Casimir bounds for a Heisenberg magnet on an infinite chain of corner-sharing tetrahedra

Site i has spin sᵢ and spin vector Sᵢ (ħ = 1). H is the sum of h over all shifts of the site numbers by multiples of 3. Enclose the ground-state energy per cell, e₀, for
  (a) h = 4S₁·S₂ + S₁·S₃ + S₁·S₄ + S₂·S₃ + 4S₂·S₄ + 3S₃·S₄, with all spins 1
  (b) h = 2S₁·S₂ + 2S₁·S₃ + S₁·S₄ + S₂·S₃ + S₂·S₄ + S₃·S₄, with all spins 1
  (c) h = 5S₁·S₂ + 5S₁·S₃ + 3S₁·S₄ + 3S₂·S₃ + 2S₂·S₄ + 2S₃·S₄, with spin 5/2 on site 1; 1/2 on sites 2 and 3

(a) Giving each term its own lowest eigenvalue, e₀ ≥ −28. Larger blocks can do better, and the addition of angular momenta solves some of them. Translates of a term count as the same term.

If the spins of two groups of sites add up to p ≥ q, the scalar product of their spin vectors is at least −q(p + 1). Allowing stars (a site with some of its neighbours), write h as the sum of the left sides in
  2S₄·(S₂ + S₃ + S₅) ≥ −2·1·4 = −8
  (1/2)S₄·(S₂ + S₃ + S₅ + S₆) ≥ −(1/2)·1·5 = −5/2
  (1/2)S₄·(S₁ + S₂ + S₃ + S₅ + S₆ + S₇) ≥ −(1/2)·1·7 = −7/2
  S₂·(S₁ + S₃ + S₄) ≥ −1·4 = −4
The shared terms add up: 2 + 1/2 + 1/2 + 1 = 4 for S₂·S₄, S₁·S₂; 2 + 1/2 + 1/2 = 3 for S₃·S₄; 1/2 + 1/2 = 1 for S₁·S₃; (1/2)·2 = 1 for S₁·S₄. So e₀ ≥ −18.

Over all pairs of a group with total spin S, Σ Sᵢ·Sⱼ = [S(S+1) − Σ sᵢ(sᵢ+1)]/2. Allowing fully connected groups, write h as the sum of the left sides in
  S₄·(S₂ + S₅) ≥ −1·3 = −3
  2S₄·(S₂ + S₃ + S₅) ≥ −8
  S₁·S₂ + S₁·S₃ + S₁·S₄ + S₂·S₃ + S₂·S₄ + S₃·S₄ ≥ (0 − 4·2)/2 = −4
Here 1 + 2 + 1 = 4 for S₂·S₄, S₁·S₂; 2 + 1 = 3 for S₃·S₄. So e₀ ≥ −15. Allowing bipartite blocks (two groups with every bond between them) gains nothing.

For an upper bound, take the state, repeated every three sites, with
  S₃ + S₅ (spin 2) and S₄ coupled to spin 1 up, with scalar product −3 and ⟨S₃ᶻ⟩ = ⟨S₅ᶻ⟩ = 3/4, ⟨S₄ᶻ⟩ = −1/2
In a group of sites at its largest spin p, Sᵢ acts as sᵢ/p times the group's spin, and an inner bond gives sᵢsⱼ. The moments follow from a rule: if spins p and q are coupled to total spin S with Sᶻ = S, the first has the mean z component [S(S+1) + p(p+1) − q(q+1)]/(2S + 2). A bond between separate factors of the state gives ⟨Sᵢᶻ⟩⟨Sⱼᶻ⟩. This gives ⟨h⟩ = 4·(−3/2) + (−1/2)·(3/4) + (−1/2)·(−1/2) + (3/4)·(3/4) + 4·(3/4)·(−1/2) + 3·(−3/2) = −185/16 = −11.5625.

Hence −15 ≤ e₀ ≤ −11.5625, a gap of 30% of the trial energy's depth below the spectrum's mean (at 0). A ring of 9 sites gives −13.325 (uncertified).

(b) Term by term, e₀ ≥ −16.

Allowing stars, write h as the sum of the left sides in
  (1/2)S₁·(S₂ + S₃) ≥ −(1/2)·1·3 = −3/2
  (1/2)S₄·(S₂ + S₃ + S₅ + S₆) ≥ −5/2
  (1/2)S₄·(S₁ + S₂ + S₃ + S₅ + S₆ + S₇) ≥ −7/2
  (1/2)S₂·(S₁ + S₃) ≥ −3/2
  (1/2)S₃·(S₁ + S₂) ≥ −3/2
Here 1/2 + 1/2 + 1/2 + 1/2 = 2 for S₁·S₂, S₁·S₃; 1/2 + 1/2 = 1 for S₂·S₄, S₃·S₄, S₂·S₃; (1/2)·2 = 1 for S₁·S₄. So e₀ ≥ −21/2 = −10.5.

Allowing fully connected groups, write h as the sum of the left sides in
  S₁·(S₂ + S₃) ≥ −3
  S₁·S₂ + S₁·S₃ + S₁·S₄ + S₂·S₃ + S₂·S₄ + S₃·S₄ ≥ −4
Here 1 + 1 = 2 for S₁·S₂, S₁·S₃. So e₀ ≥ −7. Allowing bipartite blocks gains nothing.

For an upper bound, take the state, repeated every three sites, with
  S₂ + S₃ (spin 2) and S₁ coupled to spin 1 up, with scalar product −3 and ⟨S₁ᶻ⟩ = −1/2, ⟨S₂ᶻ⟩ = ⟨S₃ᶻ⟩ = 3/4
This gives ⟨h⟩ = 2·(−3/2) + 2·(−3/2) + (−1/2)·(−1/2) + 1 + (3/4)·(−1/2) + (3/4)·(−1/2) = −11/2 = −5.5.

Hence −7 ≤ e₀ ≤ −5.5, a gap of 27% of the trial energy's depth below the spectrum's mean (at 0). A ring of 9 sites gives −5.820.

(c) Term by term, e₀ ≥ −53.

Allowing stars, write h as the sum of the left sides in
  2S₁·(S₂ + S₃) ≥ −2·1·(7/2) = −7
  (3/2)S₄·(S₁ + S₂ + S₃ + S₅ + S₆ + S₇) ≥ −(3/2)·(5/2)·8 = −30
  S₂·(S₁ + S₃) ≥ −(1/2)·4 = −2
  (1/2)S₂·(S₁ + S₃ + S₄) ≥ −(1/2)·(1/2)·(13/2) = −13/8
  S₃·(S₁ + S₂) ≥ −2
  (1/2)S₃·(S₁ + S₂ + S₄) ≥ −13/8
Here 2 + 3/2 + 1 + 1/2 = 5 for S₁·S₂, S₁·S₃; (3/2)·2 = 3 for S₁·S₄; 3/2 + 1/2 = 2 for S₂·S₄, S₃·S₄; 1 + 1/2 + 1 + 1/2 = 3 for S₂·S₃. So e₀ ≥ −177/4 = −44.25.

Allowing fully connected groups, write h as the sum of the left sides in
  (3/2)S₁·(S₂ + S₃) ≥ −(3/2)·1·(7/2) = −21/4
  (1/2)S₄·(S₁ + S₅ + S₆ + S₇) ≥ −(1/2)·(5/2)·7 = −35/4
  S₁·S₂ + S₁·S₃ + S₂·S₃ ≥ (15/4 − 35/4 − 2·(3/4))/2 = −13/4
  2[S₁·S₂ + S₁·S₃ + S₁·S₄ + S₂·S₃ + S₂·S₄ + S₃·S₄] ≥ 2(0 − 2·(35/4) − 2·(3/4))/2 = −19
Here 3/2 + 1/2 + 1 + 2 = 5 for S₁·S₂, S₁·S₃; (1/2)·2 + 2 = 3 for S₁·S₄; 1 + 2 = 3 for S₂·S₃. So e₀ ≥ −145/4 = −36.25. Allowing bipartite blocks gains nothing.

For an upper bound, take the state, repeated every six sites, with
  S₁ and S₂ + S₃ (spin 1) coupled to spin 3/2 down, with scalar product −7/2 and ⟨S₁ᶻ⟩ = −21/10, ⟨S₂ᶻ⟩ = ⟨S₃ᶻ⟩ = 3/10
  S₄ and S₅ + S₆ (spin 1) coupled to spin 3/2 up, with scalar product −7/2 and ⟨S₄ᶻ⟩ = 21/10, ⟨S₅ᶻ⟩ = ⟨S₆ᶻ⟩ = −3/10
Two cells give e₀ ≤ [5·(−7/4) + 5·(−7/4) + 3·(−21/10)·(21/10) + 3·(1/4) + 2·(3/10)·(21/10) + 2·(3/10)·(21/10) + 5·(−7/4) + 5·(−7/4) + 3·(21/10)·(−21/10) + 3·(1/4) + 2·(−3/10)·(−21/10) + 2·(−3/10)·(−21/10)]/2 = −27.46.

Hence −36.25 ≤ e₀ ≤ −27.46, a gap of 32% of the trial energy's depth below the spectrum's mean (at 0). A ring of 9 sites, which the trial state does not fit, gives −25.894.